A particle in a polyiamond of 33 triangles

·· ·· ·· ·· ▲A ·· ·· ·· ▲B ▼C ··
▼D ▲E ▼F ▲G ▼H ▲I ▼J ▲K ▼L ▲M ▼N
▲O ▼P ▲Q ▼R ▲S ▼T ▲U ▼V ▲W ·· ··
·· ▲X ▼Y ▲Z ▼a ·· ▼b ▲c ▼d ·· ··
▲e ▼f ·· ▼g ·· ·· ·· ·· ·· ·· ··

These equilateral triangles of side 1 are joined along their common edges. Bound the lowest eigenvalue λ₁ of the continuum −∇² with hard walls. How fast do the bounds converge?

Bounds are rounded outwards (lower ones down, upper ones up), and the tabulated levels μ are rounded down. Gaps and errors come from the printed numbers.

The area is 33√3/4, so Faber–Krahn gives λ₁ ≥ 1.271. Along the three lattice directions, chord lengths ℓ are at most (6, 5, 4) in H; (5, 5, 4) in Q; (6, 4, 4) in I. Each chord costs at least π²/ℓ², |∇ψ|² is 2/3 of the three squared derivatives' sum, and no triangle, listed or not, has a smaller Σ1/ℓ² than the first, so λ₁ ≥ (2π²/3)(1/36 + 1/25 + 1/16) ≥ 0.8571.

Crouzeix–Raviart functions are linear on each triangle and match only at edge midpoints. Their lowest level μ obeys μu = 16u − 4s, where s sums u over the other edges of an edge's two triangles. By Collatz–Wielandt, the largest s/u for any positive u on the 37 inner edges bounds μ from below:

edge | u | s | s/u ≤
AH | 41 | 72 + 70 = 142 | 3.464
BC | 4 | 14 | 3.500
BL | 14 | 4 + 31 + 14 = 49 | 3.500
DE | 22 | 34 + 43 = 77 | 3.500
EF | 34 | 22 + 43 + 55 = 120 | 3.530
EP | 43 | 22 + 34 + 31 + 65 = 152 | 3.535
FG | 55 | 34 + 72 + 87 = 193 | 3.510
GH | 72 | 41 + 55 + 87 + 70 = 253 | 3.514
GR | 87 | 55 + 72 + 88 + 92 = 307 | 3.529
HI | 70 | 41 + 72 + 53 + 81 = 247 | 3.529
IJ | 53 | 70 + 81 + 36 = 187 | 3.529
IT | 81 | 70 + 53 + 88 + 75 = 286 | 3.531
JK | 36 | 53 + 31 + 43 = 127 | 3.528
KL | 31 | 14 + 36 + 43 + 14 = 107 | 3.452
KV | 43 | 36 + 31 + 54 + 31 = 152 | 3.535
LM | 14 | 14 + 31 + 4 = 49 | 3.500
MN | 4 | 14 | 3.500
OP | 31 | 43 + 65 = 108 | 3.484
PQ | 65 | 43 + 31 + 88 + 67 = 229 | 3.524
QR | 88 | 87 + 65 + 67 + 92 = 311 | 3.535
QY | 67 | 65 + 88 + 36 + 47 = 236 | 3.523
RS | 92 | 87 + 88 + 88 + 62 = 325 | 3.533
ST | 88 | 81 + 92 + 62 + 75 = 310 | 3.523
Sa | 62 | 92 + 88 + 38 = 218 | 3.517
TU | 75 | 81 + 88 + 54 + 41 = 264 | 3.520
UV | 54 | 43 + 75 + 41 + 31 = 190 | 3.519
Ub | 41 | 75 + 54 + 14 = 143 | 3.488
VW | 31 | 43 + 54 + 12 = 109 | 3.517
Wd | 12 | 31 + 8 = 39 | 3.250
XY | 36 | 67 + 12 + 47 = 126 | 3.500
Xf | 12 | 36 + 4 = 40 | 3.334
YZ | 47 | 67 + 36 + 38 + 25 = 166 | 3.532
Za | 38 | 62 + 47 + 25 = 134 | 3.527
Zg | 25 | 47 + 38 = 85 | 3.400
bc | 14 | 41 + 8 = 49 | 3.500
cd | 8 | 12 + 14 = 26 | 3.250
ef | 4 | 12 | 3.000

So μ ≥ 16 − 4×152/43 = 80/43, from EP and KV. Liu's bound 1/λ₁ ≤ 1/μ + (0.1893h)² allows for what such functions miss on triangles of side h. With h = 1 it gives λ₁ ≥ 1.744. From above, take a continuous piecewise linear ψ with these values on the lattice with h = 1/2, where dots lie on the wall:

                     ·               ·   ·   ·
                   ·   ·           ·   0   ·
 ·   ·   ·   ·   ·   5   ·   ·   ·   1   ·   ·   ·
   ·   3   7  11  13  12   9   6   3   1   0   ·
     ·   8  14  18  18  15  11   7   ·   ·   ·
   ·   4  11  18  19  15  11   9   5   ·
 ·   ·   ·  11  15  11   ·   5   5   2   ·
       ·   4   8   7   ·   ·   2   2   ·
     ·   1   ·   3   ·       ·   ·   ·
   ·   0   ·   ·   ·
 ·   ·   ·       ·

With Σψ² = 3890 and Σψψ′ = 9758 over neighbouring pairs, λ₁ ≤ 32(11670 − 9758)/(11670 + 9758) ≤ 2.856. On finer meshes, the same two methods give:

h | edges | μ | lower | upper | gap/upper | time
1/2 | 173 | 2.2685 | 2.2233 | 2.8442 | 22% | 10 ms
1/4 | 742 | 2.41067 | 2.3977 | 2.6227 | 8.6% | 20 ms
1/8 | 3068 | 2.467428 | 2.46402 | 2.54999 | 3.4% | 50 ms
1/16 | 12472 | 2.49031 | 2.48944 | 2.52356 | 1.4% | 0.6 s (also bounding λ₂ to λ₅)

Given λ₂ ≥ 4 from the last mesh, Lehmann–Goerisch with 3773 quartic functions narrows this to 2.50624 ≤ λ₁ ≤ 2.50645.

Against λ₁ ≈ 2.50635, halving h divides the lower bound's error by 2.61, 2.57 and 2.50 in turn, and the upper bound's by 2.90, 2.67 and 2.54. The widest corners are 300°, where ψ grows as r^(3/5), so the factor should tend to 2^(6/5) = 2.30 rather than 4.